Finite-size gap criteria for an anisotropic spin-½ ladder with an exact ground state

On an infinite chain with the rung singlet |s⟩ and the rung triplets |+⟩, |0⟩, |−⟩, Ω has amplitudes ⋯A(s₁)A(s₂)⋯, where
A(s) = [[2,0], [0,2]]
A(+) = [[0,8], [0,0]]
A(0) = [[3,0], [0,−3]]
A(−) = [[0,0], [−1,0]]
In H = Σhᵢ, each h projects 2 adjacent sites on the kernel of their density matrix in Ω. Bound the bulk gap Δ.

All bounds are rounded outwards (lower ones down, upper ones up). The percentage width comes from the printed bounds, as does the percentage after “at least”, which is rounded down.

The entries of A(s₁)A(s₂) give the 2-site states that occur in Ω:
(1,1): 4|ss⟩ + 6|s0⟩ − 8|+−⟩ + 6|0s⟩ + 9|00⟩
(1,2): 16|s+⟩ + 16|+s⟩ − 24|+0⟩ + 24|0+⟩
(2,1): −2|s−⟩ + 3|0−⟩ − 2|−s⟩ − 3|−0⟩
(2,2): 4|ss⟩ − 6|s0⟩ − 6|0s⟩ + 9|00⟩ − 8|−+⟩
They span 4 of 16 dimensions. Products of length 1 span all 2×2 matrices and 2 sites have exactly 4 zero-energy states. So on any longer stretch those differ only by their end indices, and Ω is the infinite chain's only one. The range of h is the orthogonal complement, spanned by these orthogonal vectors (squared norms in brackets):
φ₁ = |++⟩ (1)
φ₂ = |−−⟩ (1)
φ₃ = |s0⟩ − |0s⟩ (2); φ₄ = 2|ss⟩ + |+−⟩ + |−+⟩ (6); φ₅ = 2|s0⟩ + 3|+−⟩ + 2|0s⟩ − 3|−+⟩ (26); φ₆ = 3|ss⟩ − 3|+−⟩ − 4|00⟩ − 3|−+⟩ (43)
φ₇ = |s+⟩ − |+s⟩ (2); φ₈ = |+0⟩ + |0+⟩ (2); φ₉ = 3|s+⟩ + 3|+s⟩ + 2|+0⟩ − 2|0+⟩ (26)
φ₁₀ = |s−⟩ − |−s⟩ (2); φ₁₁ = |0−⟩ + |−0⟩ (2); φ₁₂ = 3|s−⟩ + 2|0−⟩ + 3|−s⟩ − 2|−0⟩ (26)

H² is H plus anticommutators, and only those of overlapping terms can be negative. Projectors obey {h₁,h₂} ≥ −c(h₁ + h₂), where c² is the largest eigenvalue x < 1 of h₁h₂. Its distinct blocks with such an x above 0, with the inner products of the unnormalized vectors:
On the 20 states connected to |sss⟩ h₁ and h₂ have ranks 14 and 14; x = 0.0794
On the 15 states connected to |ss+⟩ h₁ and h₂ have ranks 11 and 11; x = 0.0616
φ₁|s⟩, φ₁|0⟩, φ₇|+⟩, φ₈|+⟩, φ₉|+⟩ against |s⟩φ₁, |0⟩φ₁, |+⟩φ₇, |+⟩φ₈, |+⟩φ₉: [[0,0,−1,0,3], [0,0,0,1,2], [1,0,−1,0,−3], [0,1,0,1,−2], [3,−2,3,2,5]]; (676x − 25)(x − 1)⁴ = 0; x = 25/676
So c ≤ 0.282: H² ≥ (1 − 2c)H gives Δ ≥ 0.436.

Finite-size criteria. Let εₘ be the least nonzero level of m consecutive terms. Here ε₅ ≥ 0.5816, so for weights wⱼ the translates of (Σwⱼhⱼ)² sum to at least ε₅(Σwⱼ)²H/5, by Cauchy–Schwarz. That sum counts the products of terms n apart with weight qₙ = Σwⱼwⱼ₊ₙ. Compared with q₁H², it lacks only products of commuting terms, which are ≥ 0, and h² = h bounds its excess.
Knabe's flat weights: w = (1, 1, 1, 1, 1), q = (5, 4, 3, 2, 1), so 4H² + H ≥ (5²/5)·0.5816H, and Δ ≥ 0.477.
Gosset and Mozgunov's j(m + 1 − j): w = (5, 8, 9, 8, 5), q = (259, 224, 154, 80, 25), so 224H² + 35H ≥ (35²/5)·0.5816H, and Δ ≥ 0.479.

The transfer map E(X) = ΣA(s)XA(s)ᵀ is [[13,64], [1,13]] on X₁₁,X₂₂ and −5 on X₁₂ (likewise transposed). From (x + 5)²(x − 5)(x − 21) = 0 its top eigenvalue is λ = 21, with left eigenvector L = diag(1, 8) and right R = diag(8, 1). The next in modulus is 5, so the correlation length is 0.697.

Upper bound. Superpose, with phases zˣ = e^(ikx), the states in which site x has B in place of A, where B(s) = 2e₁₁, B(+) = 0, B(0) = 3e₁₁, B(−) = −e₂₁ in matrix units eᵢⱼ. A term of H feels only the copies with B under it, and each φ with N ≠ 0 contributes:
φ | N = ⟨φ|BA + zAB⟩ | tr(N†LNR)/‖φ‖²
φ₄ | 8e₁₁ − 8e₂₂ | 512/3
φ₅ | 24e₁₁ + 24e₂₂ | 4608/13
φ₆ | −24e₁₁ + 24e₂₂ | 9216/43
φ₇ | 16e₁₂ | 128
φ₈ | 24e₁₂ | 288
φ₁₀ | 2e₂₁ | 128
φ₁₁ | −3e₂₁ | 288
The sum 1571.5, over λ²tr(LR) = 7056, is the energy per site: 0.2227 at k = 0. Less their component 1/2 along Ω, copies 0,1,2,3 sites apart overlap by 1/4, 5/84, 25/1764, 0.00337, and the Fourier sum of all overlaps is the squared norm per site, 13/32. So Δ ≤ 0.549. The single mode Σₓe^(ikx)(Oₓ − ⟨O⟩)Ω with O = |0⟩⟨s| and k = 0 gives 0.714. Optimizing B on 1, 2, 3, 4 sites (12, 48, 192, 768 parameters, 4 s) gives Δ ≤ 0.5480, 0.5469, 0.5468, 0.5468 at k = 0.

The lower bounds from each length follow. A semidefinite program also finds a γ for which H² − γH splits into positive m-term pieces and positive distant products, so Δ ≥ γ.
m | largest matrix | εₘ ≥ | Knabe | Gosset–Mozgunov | unknowns in the program | γ | seconds
2 | 20 | 0.7182 | 0.4364 | 0.4364 | 24 | 0.511 | 0.06
3 | 70 | 0.6318 | 0.4477 | 0.460 | 425 | 0.5408 | 0.3
4 | 252 | 0.5979 | 0.463 | 0.473 | – | not run | 0.09
5 | 924 | 0.5816 | 0.477 | 0.479 | – | not run | 3

So 0.5408 ≤ Δ ≤ 0.5468, a width of 1.1% of the upper bound. The level ε₅ exceeds Δ by at least 6.3%.

Multiplying A(s) by t and rebuilding h gives these brackets, from γ on 3 terms and B on 3 sites:
t | correlation length | Δ
1/3 | 1.40 | 0.181 to 0.206
1/2 | 1.23 | 0.247 to 0.257
1 | 0.697 | 0.540 to 0.547
2 | 1.51 | 0.184 to 0.186
3 | 2.78 | 0.0552 to 0.0611